Bounds from closed walks for the Hubbard model on the staggered dimer ladder at n = 1

Spin-½ electrons move on an infinite one-dimensional lattice with sites A, B, C and D in each cell. Each cell's bonds, with the far end's cell offset in brackets, are of three types:
  α (strong legs): A–B, D–C(1), with t = 1
  β (weak legs): C–D, B–A(1), with t = 0.3
  γ (rungs): A–C, B–D, with t = 0.25
Each site has three bonds.

  H = −Σ_bonds t T_ij + Σ_sites U d_i,

with T_ij = Σ_σ (c†_iσ c_jσ + h.c.), n_i = n_i↑ + n_i↓ and d_i = n_i↑ n_i↓. Here U = 2. There is n = 1 electron per site, and e is the ground-state energy per site. What do closed walks prove about e and ⟨d⟩?

Bounds are rounded outwards (lower ones down, upper ones up). Gaps come from the printed bounds, as does the percentage after “at least”, which is rounded down.

The Langer–Mattis bound. The lattice is bipartite, with A and D on one side and B and C on the other, so averaging over particle–hole conjugation makes every ⟨n_iσ⟩ = ½. Then b_iσ = (2n_i,−σ − 1)c_iσ has {b, b†} = 1 and ⟨{c, b†}⟩ = 0, so c and b obey Pauli's principle as two orbitals would. Since d = (c†b + b†c)/4 + n_σ/2, H is quadratic in them apart from U/4 per site, and a level ε of the hopping matrix gives the block [[ε, 0.25], [0.25, 0]] for each spin. Filling the negative levels gives
  e ≥ 0.5 − avg √(ε² + 0.25),
where avg is the mean over that matrix's spectrum. The Fermi sea in a staggered magnetic field ±Δ has ⟨d_i⟩ = ¼ − m_i², m_i being its staggered shift of ⟨n_i↑⟩. With |U|m² ≥ 2Δm − Δ²/|U|,
  e ≤ 0.5 + Δ²/2 − avg √(ε² + Δ²).

Let w count the walks of j steps to each site, weighted by the product of their t. Then Σw², averaged over the start, is M_2j = avg ε^2j.
  From A (and likewise B, C and D), by j:
    1: 1 on B; 0.3 on B(−1); 0.25 on C. Σw² = 1.1525.
    2: 1.1525 on A; 0.325 on D(−1), D; 0.3 on A(−1), A(1). Σw² ≈ 1.7195.
Carried on to j = 6, this gives M_2 = 1.1525, M_4 ≈ 1.7195, M_6 ≈ 3.0737, M_8 ≈ 6.1025, M_10 ≈ 12.833 and M_12 ≈ 27.878. Numbers marked ≈ are rounded from exact fractions, which the later steps use.

In x = ε², the square root has negative even derivatives and positive odd ones. So Gauss's quadrature overestimates its mean, and Radau's, with an extra node at x = 0, underestimates it.
  One Gauss node, at M_2: e ≥ 0.5 − √(1.1525 + 0.25) ≥ −0.6843.
  One Radau node, at M_4/M_2 ≈ 1.49198 with weight M_2²/M_4 ≈ 0.772464, and Δ = 0.5: 0.5 + 0.125 − (0.227536) × 0.5 − (0.772464)√(1.49198 + 0.25) gives e ≤ −0.5082.
More nodes are zeros of the orthogonal polynomials P_(j+1) = εP_j − a_j P_(j−1), with a_j = 1.1525, 313/922, ≈1.2990, ≈0.19327, ≈1.1207, ≈0.21603. An equation with ≈ has rounded coefficients, and the nodes solve the exact one. Each sum is of weight × square root, and its bound is certified from unrounded values.
  Gauss, to M_6: x² − 2.7909x + 1.4971 ≈ 0 at 0.72444 and 2.06650; 0.68104 × 0.98714 + 0.31896 × 1.52201 ≈ 1.15774, so e ≥ −0.6578.
  Radau, to M_8, Δ = 0.34: x² − 2.9842x + 1.7854 ≈ 0 at 0.82805 and 2.15616; 0.03675 × 0.34000 + 0.69604 × 0.97142 + 0.26721 × 1.50724 ≈ 1.09139, so e ≤ −0.5335.
  Gauss, to M_10: x³ − 4.1049x² + 4.9133x − 1.6778 ≈ 0 at 0.59225, 1.25449 and 2.25818; 0.45685 × 0.91774 + 0.34333 × 1.22658 + 0.19982 × 1.58372 ≈ 1.15685, so e ≥ −0.6569.
  Radau, to M_12, Δ = 0.27: x³ − 4.321x² + 5.5579x − 2.0635 ≈ 0 at 0.65149, 1.38872 and 2.28075; 0.00687 × 0.27000 + 0.52950 × 0.85111 + 0.28013 × 1.20897 + 0.18350 × 1.53416 ≈ 1.07270, so e ≤ −0.5362.
Walks of 16 steps give −0.6568 ≤ e ≤ −0.5366, and of 24 or 32 steps give −0.6568 ≤ e ≤ −0.5367, in <0.1 s. By Radau's rule the lower formula is at most −0.6567.

Anderson's bound instead spreads one cell of H − μN over equivalent terms of an operator h on the sites A0 B0 D0 A1 B1 C1, numbered from 1, and takes its lowest level over all particle numbers. Sites are named by position, so B1 is site B of cell 1. The best weights, at μ = 1.04, round to
  h = −1.9(T_12 + T_45)/2 − 0.1 T_36 − 0.6 T_24 − 0.5(T_23 + T_46)/2 + 1.86(d_1 + d_5)/2 + 5.77(d_2 + d_4)/2 + 0.37(d_3 + d_6)/2 − 0.98(n_1 + n_5)/2 − 2.94(n_2 + n_4)/2 − 0.24(n_3 + n_6)/2.
With 0, 1, 2, … electrons the lowest levels are about 0.00, −2.54, −4.56, −5.63, −6.51, −6.72, −6.861, −6.77, −6.62, −5.79, −4.77, −2.80, −0.32. The proved minimum gives e ≥ [−6.8610 + 1.04 × 4]/4 ≥ −0.6753.
Below, U varies, and the best bounds' gap is relative to |upper bound|.
U | Langer–Mattis | cluster | upper bound | gap
0.5 | −0.9193 | −0.9550 | −0.9110 | 0.91%
1 | −0.8180 | −0.8494 | −0.7861 | 4.1%
2 | −0.6568 | −0.6753 | −0.5367 | 22%
4 | −0.4527 | −0.4489 | −0.2823 | 59%
8 | −0.2659 | −0.2511 | −0.1430 | 76%
The cluster is better at U = 4 and 8. At large U the two formulas tend to −2.305/|U| and −1.1525/|U|.

At U = 2, a matrix-product state of bond dimension 100 improves the upper bound to −0.6466, so at least 91% of the gap between the two 32-step bounds lies on the upper side. Thus −0.6568 ≤ e ≤ −0.6466. The lower bound comes from walks of 32 steps, by a separate certificate that is not shown. Since e is concave in U with slope ⟨d⟩, the chord to U = 4 gives ⟨d⟩ ≥ (−0.4489 + 0.6466)/2 ≥ 0.098, and that to U = 1 gives ⟨d⟩ ≤ (−0.6466 + 0.8180)/1 ≤ 0.172. Uncertified, the lower formula's slope is 0.137, and the best trial state has 0.144.